The Hartree–Fock weight in CH₂CHCHCHNH, from energy moments

C₄H₆N is the planar all-trans zigzag CH₂–CH–CH–CH–NH, numbered 1 to 5 in that order. Its chain bonds lie in the yz plane at ±30° to +y, with the even atoms towards +z, and all its angles are 120°, with the zigzag continued by the H on N5. It has C1–C2 = 1.38, C2–C3 = 1.42, C3–C4 = 1.43, C4–N5 = 1.29, C–H = 1.09 and N–H = 1.01 Å. Ĥ is the Coulomb Hamiltonian of 5 π electrons (32 more are frozen) in 5 orbitals: π₁² π₂² π₃¹ of Hartree–Fock (ROHF) in cc-pVDZ, and the 2 virtual π combinations closest to the STO-3G space. Its rounded integrals define a finite-basis problem, not the continuum one. Energies are in mEh, with totals counted from E(ROHF) = −209.351 Eh. The spin-averaged Fock levels are π₁ −471 (34% on C4), π₂ −393 (37% on C2), π₃ −117 (60% on C3), π₄ 257 (28% on C4) and π₅ 377. Percentages are uncertified weights of orbitals on atoms and, below, of vectors in excitations i → a of the ROHF determinant (only the largest are listed).

ψ is the lowest of 75 ²A″ states (in Cs), with energy E₀. Bound w = |⟨Φ|ψ⟩|², for the ROHF determinant Φ, from its Lanczos coefficients a_k (diagonal) and b_k, which encode its energy moments, and a sharp floor under the second level. Bounds are rounded outwards. Widths are taken from the printed bounds; other table entries, intermediate steps and diagnostics use unrounded values.

As exceptions, (V/D)², the share of the variance and the share of the slack come from the printed numbers.

The second ²A″ level (52% π₂ → π₃), rounded down, is β = 65. A verified Cholesky factorization of Ĥ − β plus a rank-one term proves that only ψ lies below it (this step needs the whole matrix, and is not timed below). So w is Φ's whole weight below 65. These are the heaviest excitations in ψ, each with the norm V and mean energy D of its part of ĤΦ, and the first-order weight (V/D)² (all uncertified):
excitation | coupling V | energy D | (V/D)² | weight in ψ
π₂ → π₄ | 55 | 442 | 0.015 | 0.031
π₁ → π₅ | 69 | 655 | 0.011 | 0.019
π₁ π₂ → π₄ π₅ | 97 | 1230 | 0.0062 | 0.014
π₂² → π₄² | 73 | 860 | 0.0072 | 0.011
π₁² → π₄² | 63 | 1009 | 0.0039 | 0.0051

Their V² make up 63% of the variance, b₁² = 204.98². With a₁ = 0, Cantelli's inequality gives w ≥ 65²/(65² + 204.98²) ≈ 0.091. Next, a₂ = 690.13, so the Ritz values are 345.065 ∓ √(345.065² + 204.98²) = −56.29 and 746.42. As E₀ is below the first, averaging (Ĥ − 746.42)² in Φ gives w ≤ (204.98² + 746.42²)/802.71² ≈ 0.930 (Gauss). For the other side, the pivots of the Lanczos matrix minus β start from d₁ = −65, with d₂ = 690.13 − 65 + 204.98²/65 = 1271.5. Closing the chain with a* = β + b₂²/d₂ = 65 + 295.47²/1271.5 = 133.7 makes β an eigenvalue, with the levels −100.5, 65 and 859.3 (Gauss–Radau) and the lowest eigenvector (1, −0.4905, 0.6188). No spectrum with these moments has less weight below β (Chebyshev–Markov–Stieltjes), so w ≥ 1/(1 + 0.4905² + 0.6188²) ≈ 0.615.

Repeating this for 9 steps (0.5 ms to find a_k and b_k), the lowest levels also enclose E₀ (Lehmann, Ritz). The last column uses the uncertified w = 0.8873:
k | a_k | b_k | d_k | a* | E₀ ≥ | E₀ ≤ | w ≥ | w ≤ | width/(1 − w)
1 | 0 | 205 | −65 | −581 | −646.5 | 0 | 0.091 | 1 | 8.1
2 | 690 | 295 | 1272 | 134 | −100.6 | −56.2 | 0.615 | 0.930 | 2.8
3 | 1009 | 458 | 875 | 305 | −70.9 | −62.5 | 0.823 | 0.909 | 0.76
4 | 955 | 491 | 651 | 435 | −66.7 | −64.2 | 0.867 | 0.900 | 0.29
5 | 1048 | 558 | 613 | 573 | −65.78 | −64.88 | 0.879 | 0.895 | 0.14
6 | 959 | 366 | 387 | 411 | −65.52 | −65.24 | 0.8840 | 0.8896 | 0.050
7 | 884 | 397 | 473 | 399 | −65.427 | −65.341 | 0.8858 | 0.8879 | 0.019
8 | 1301 | 487 | 902 | 328 | −65.381 | −65.360 | 0.88695 | 0.88750 | 0.0049
9 | 1059 | 537 | 731 | 460 | −65.3709 | −65.3646 | 0.88722 | 0.88741 | 0.0017

At k = 3, 75% of the slack is in the lower bound, whose spectrum puts 0.10 at 65. The true second level has 0.00051, and the heaviest excited levels have 0.021 at 119 (50% π₁ → π₃), 0.025 at 430 (52% π₂ → π₄) and 0.018 at 658 (20% π₁² → π₃ π₄), uncertified. Lowering β to 0 or −39 would leave w ≥ 0.661 or 0.250. Knowing E₀ = −65.37 would give Eckart's w ≥ 65/130.37 ≈ 0.498, and Gordon's w ≤ 1/(1 + (65.37/204.98)²) ≈ 0.908, and then [0.846, 0.896] at k = 2, [0.878, 0.891] at k = 3 and [0.8843, 0.8885] at k = 4.

Varying C3–C4, with new orbitals each time:
C3–C4 | b₁ | a₂ | b₂ | β | w ≥ (Cantelli) | w at k = 2 | w later | heaviest excitation
1.30 Å | 205 | 691 | 314 | 61 | 0.081 | [0.577, 0.930] | [0.8886, 0.8936] at k = 6 | 3.5% π₂ → π₄
1.43 Å | 205 | 690 | 295 | 65 | 0.091 | [0.615, 0.930] | [0.8858, 0.8879] at k = 7 | 3.1% π₂ → π₄
1.60 Å | 206 | 684 | 276 | 75 | 0.116 | [0.667, 0.929] | [0.8887, 0.8927] at k = 6 | 1.9% π₂ → π₄
1.70 Å | 207 | 681 | 269 | 78 | 0.124 | [0.682, 0.928] | [0.8893, 0.8927] at k = 6 | 2.0% π₂ → π₅

So w is lower at 1.43 Å than at any other value shown.